A ground-state bootstrap for a spin-½ chain with XYY, XX and ZX terms

Each site n ∈ ℤ has a spin ½, with Pauli matrices Xₙ, Yₙ, Zₙ, and

H = Σₙ [XₙYₙ₊₁Yₙ₊₂ + XₙXₙ₊₁ − ZₙXₙ₊₁].

Without a trial state, bound ⟨ZₙXₙ₊₂⟩ and the energy per site, e, in every translation-invariant ground state.

Bounds are rounded outwards (lower ones down, upper ones up). Widths and percentages come from the printed bounds.

A ground state is stationary and no local operator A can lower its energy, so ⟨[H, A]⟩ = 0 and ⟨A†[H, A]⟩ ≥ 0. Here

[H, Xₙ] = 2i(−YₙXₙ₊₁ − Xₙ₋₂Yₙ₋₁Zₙ − Xₙ₋₁ZₙYₙ₊₁),
[H, Yₙ] = 2i(Xₙ₋₁Zₙ − Zₙ₋₁Zₙ + XₙXₙ₊₁ + ZₙXₙ₊₁ + ZₙYₙ₊₁Yₙ₊₂),
[H, Zₙ] = 2i(−Xₙ₋₁Yₙ + Zₙ₋₁Yₙ − YₙXₙ₊₁ + Xₙ₋₂Yₙ₋₁Xₙ + Xₙ₋₁XₙYₙ₊₁ − YₙYₙ₊₁Yₙ₊₂).

A semidefinite program over locally translation-invariant density matrices on four spins gives only ⟨ZₙXₙ₊₂⟩ ≥ −1. Each line adds one equation, or the real part of one inequality, rescaled and with its strings translated to the origin. It was picked for its gain and brevity, from up to 12 violated ones tried at that step. Its value at the previous optimum and the program's new bound follow.
- A = 2Y₁ − iX₁X₂ − 2iZ₁X₂: ⟨9X₁X₂ − X₁Z₂ − 10Z₁X₂ + Z₁Z₂ + 4X₁X₃ − 4Z₁X₃ + 5X₁Y₂Y₃ + 2Y₁Z₂Y₃ + Z₁Y₂Y₃⟩ ≤ −6 (was 4.00), and now ⟨ZₙXₙ₊₂⟩ ≥ −0.743.
- A = Y₁X₂X₃: ⟨Y₁Y₂ − X₁X₃ − Z₁X₃ + Z₁Z₂Z₃ + X₁Z₃X₄ + Y₁Z₃Y₄ − X₁Z₂X₃X₄ + Y₁X₂Y₃X₄ + Z₁Z₂X₃X₄⟩ = 0 (was 1.25), and now ⟨ZₙXₙ₊₂⟩ ≥ −0.629.
- A = X₁Y₂: ⟨Z₁ − X₁Z₂ + X₁X₂X₃ + X₁Z₂X₃ − X₁Y₂Z₃Y₄ + X₁Z₂Y₃Y₄⟩ = 0 (was 0.72), and now ⟨ZₙXₙ₊₂⟩ ≥ −0.606.
- A = Y₁: ⟨X₁X₂ + X₁Z₂ + Z₁X₂ − Z₁Z₂ + Z₁Y₂Y₃⟩ = 0 (was 0.48), and now ⟨ZₙXₙ₊₂⟩ ≥ −0.587.

Starting afresh from ⟨ZₙXₙ₊₂⟩ ≤ 1:
- A = 2X₁ − iX₁Y₂ + 2iY₁X₂: ⟨8X₁X₂ − 2X₁Z₂ + 4Y₁Y₂ − 19Z₁X₂ − 2Z₁Z₂ + 4Z₁X₃ + 4X₁X₂X₃ − 8X₁X₂Z₃ + 15X₁Y₂Y₃ − 2Z₁Y₂Y₃⟩ ≤ −8 (was 4.00), and now ⟨ZₙXₙ₊₂⟩ ≤ 0.743.
- A = Z₁Y₂: ⟨Z₁ − X₁X₂ + Y₁Y₃ + X₁Y₂Y₃ − Z₁X₂X₃ − Z₁Y₂Y₃ − Z₁Z₂X₃ − X₁Y₂X₃Y₄ − Z₁Z₂Y₃Y₄⟩ = 0 (was −0.63), and now ⟨ZₙXₙ₊₂⟩ ≤ 0.715.
- A = Y₁: ⟨X₁X₂ + X₁Z₂ + Z₁X₂ − Z₁Z₂ + Z₁Y₂Y₃⟩ = 0 (was 0.40), and now ⟨ZₙXₙ₊₂⟩ ≤ 0.687.
- A = 2Y₁ − 2iX₁X₂ − iY₁Y₂: ⟨4X₁X₂ + X₁Z₂ − 10Z₁X₂ − Z₁Z₂ + 2Z₁X₃ + 7X₁Y₂Y₃ − 2Y₁X₂Y₃ + 4Y₁Z₂Y₃ − Z₁Y₂Y₃⟩ ≤ −4 (was −3.36), and now ⟨ZₙXₙ₊₂⟩ ≤ 0.677.

Starting afresh from e ≤ 1.547:
- A = Y₂ + iZ₁Z₂: ⟨4X₁X₂ − 4Z₁X₂ − 2Z₁X₃ + 3X₁Y₂Y₃ − 2Z₁Y₃Y₄⟩ ≤ −2 (was 6.76), and now e ≤ 0.202.
- A = X₁Y₂ − Y₁Z₂: ⟨4X₁X₂ − 2Z₁X₂ + 2Z₁X₃ + 2X₁X₂Z₃ + 5X₁Y₂Y₃ + 2Z₁Y₃Y₄⟩ ≤ 0 (was 4.78), and now e ≤ −0.041.
- A = X₁ + iY₁X₂: ⟨2X₁X₂ − 4Z₁X₂ − 2X₁X₂Z₃ + 3X₁Y₂Y₃⟩ ≤ −2 (was 1.60), and now e ≤ −0.343.

The state may be averaged over complex conjugation and over the Pauli strings that commute with H, which settles many equations. With the remaining ones that fit the window (for single strings A within it), and the inequalities of all A on k adjacent spins, the bounds are as follows. Widths are those of e, relative to the estimate |e| ≈ 1.47223 from the trial state below.

spins | k | equations | ⟨ZₙXₙ₊₂⟩ | e | width / |e| | time
3 | 1 | 2 | −1 to 1 | −1.887 to 0.001 | 128% | 0.04 s
4 | 2 | 8 | −0.530 to 0.578 | −1.637 to −0.600 | 70% | 0.09 s
5 | 3 | 32 | −0.416 to 0.055 | −1.5168 to −1.055 | 31% | 1 s
6 | 3 | 129 | −0.410 to −0.025 | −1.5168 to −1.096 | 29% | 28 s

A matrix-product state of bond dimension 32 has ⟨ZₙXₙ₊₂⟩ = −0.3340 and proves e ≤ −1.47223. On five spins:

conditions | ⟨ZₙXₙ₊₂⟩
equations only | −0.615 to 0.707
equations, k = 1 | −0.611 to 0.707
equations, k = 2 | −0.472 to 0.427
equations, k = 3 | −0.416 to 0.055
e ≤ −1.47223 only | −0.503 to −0.217
equations, k = 3, e ≤ −1.47223 | −0.416 to −0.274

The interval from commutators, of width 0.471, is 1.6 times wider than the one from the trial energy, of width 0.286. On five spins positivity alone gives e ≥ −1.5202, and commutators raise that to −1.5168, closing about 7% of its gap to −1.47223. Without a trial state, the best bounds are −0.410 ≤ ⟨ZₙXₙ₊₂⟩ ≤ −0.025 and −1.5168 ≤ e ≤ −1.096. They come from the first table's row for six spins. The programs' certificates are not printed.